Randomly cut springs in a harmonic kagome lattice: the zero-point energy

Atoms of mass 1 on an infinite kagome lattice move in two dimensions. A spring along the unit vector d costs ½K(d·(x_i − x_j))², with K = 1 to first neighbours (2 springs per atom). Independently, with probability 1/2, each spring is removed.
Bound the quantum ground-state energy per atom, e, with ħ = 1.

Bounds and ranges, including those in percent, are rounded outwards (lower ends down, upper ends up). Gaps and other percentages come from the printed bounds.

Let ξ = 1 or 0 be the factor on a spring's stiffness, so that ξ_k = ⟨ξᵏ⟩ = 1/2 for every k ≥ 1. With D the force-constant matrix in mass-weighted coordinates, e = ½ tr √D per atom. This is 1.2346 to 1.2372 if every ξ = 1, and 0 if every ξ = 0. It is jointly concave in the ξ's and, as a trace norm, jointly convex in their square roots. By Jensen's inequality, the uniform crystal with ξ = 1/2 gives e ≤ 0.875, and that with ξ = 1/4 = ⟨√ξ⟩² gives e ≥ 0.617. The latter is also the energy of two pure domains, up to rounding.

At most μ₀ = 1 mode per atom can have ω > 0. The moments μ_k = tr Dᵏ per atom are sums over closed walks on the springs. Staying on one has the weight K(1/m_i + 1/m_j), and stepping to another at the same atom ±K/m times the cosine of their angle. Using one spring j times brings a factor ξ_j:
μ₁ = 4ξ₁ = 2
μ₂ = 8ξ₂ + 6ξ₁² = 11/2
μ₃ = 16ξ₃ + 36ξ₁ξ₂ + (13/2)ξ₁³ = 285/16
μ₄ = 32ξ₄ + 96ξ₁ξ₃ + (105/2)ξ₂² + 79ξ₁²ξ₂ + (17/2)ξ₁⁴ = 2033/32
μ₅ = 64ξ₅ + 240ξ₁ξ₄ + 285ξ₂ξ₃ + 265ξ₁²ξ₃ + (2245/8)ξ₁ξ₂² + (605/4)ξ₁³ξ₂ + (105/8)ξ₁⁵ = 61777/256

Now 2e sums ω over the modes, and μ_k sums ω²ᵏ. By Hölder's inequality, e ≤ ½√(μ₀μ₁) ≤ 0.7072 and e ≥ ½√(μ₁³/μ₂) ≥ 0.6030. Polynomials that are nonnegative for ω ≥ 0 and have no odd power beyond ω, summed over the modes, do better:
(ω − 1)²(ω − 2)²(ω² + 6ω + 11) = ω⁶ − 12ω⁴ + 75ω² − 108ω + 44 ≥ 0, so 216e ≤ 44μ₀ + 75μ₁ − 12μ₂ + μ₃, or e ≤ 0.6751.
ω(ω − 1.5)²(ω − 2)²(244ω³ + 1708ω² + 4309ω + 4116) = 244ω⁸ − 3194ω⁶ + 16155.25ω⁴ − 47655ω² + 37044ω ≥ 0, so 74088e ≥ 47655μ₁ − 16155.25μ₂ + 3194μ₃ − 244μ₄, or e ≥ 0.6458.

Such polynomials with n double roots need the moments up to μ_2n, and the best roots are Gauss nodes. The moments are exact, from an expansion in the fluctuations of ξ with the listed number of terms.
n | μ_2n/μ_(2n−1) | terms | e ≥ | e ≤ | gap/upper bound | seconds from n − 1 to n
2 | 3.57 | 908 | 0.6508 | 0.6746 | 3.5% | 0.006
3 | 3.97 | 6280 | 0.6620 | 0.6703 | 1.2% | 0.02
4 | 4.20 | 41472 | 0.6659 | 0.6694 | 0.52% | 0.1
5 | 4.36 | 263448 | 0.66738 | 0.66899 | 0.24% | 1
6 | 4.48 | 1638330 | 0.66805 | 0.66887 | 0.12% | 6
In all, 0.66805 ≤ e ≤ 0.66887.

The random mixture lies 7.9% to 8.4% above two pure domains. At other probabilities, with n = 5:
probability | μ₁ | μ₂ | e ≥ | e ≤ | excess over domains
0.1 | 3.6 | 12.06 | 1.1240 | 1.1390 | 0.9% to 2.6%
0.25 | 3 | 9.375 | 0.9633 | 0.9708 | 3.8% to 4.9%
0.75 | 1 | 2.375 | 0.344267 | 0.344403 | 11.3% to 11.6%
0.9 | 0.4 | 0.86 | 0.139981 | 0.139989 | 13.1% to 13.4%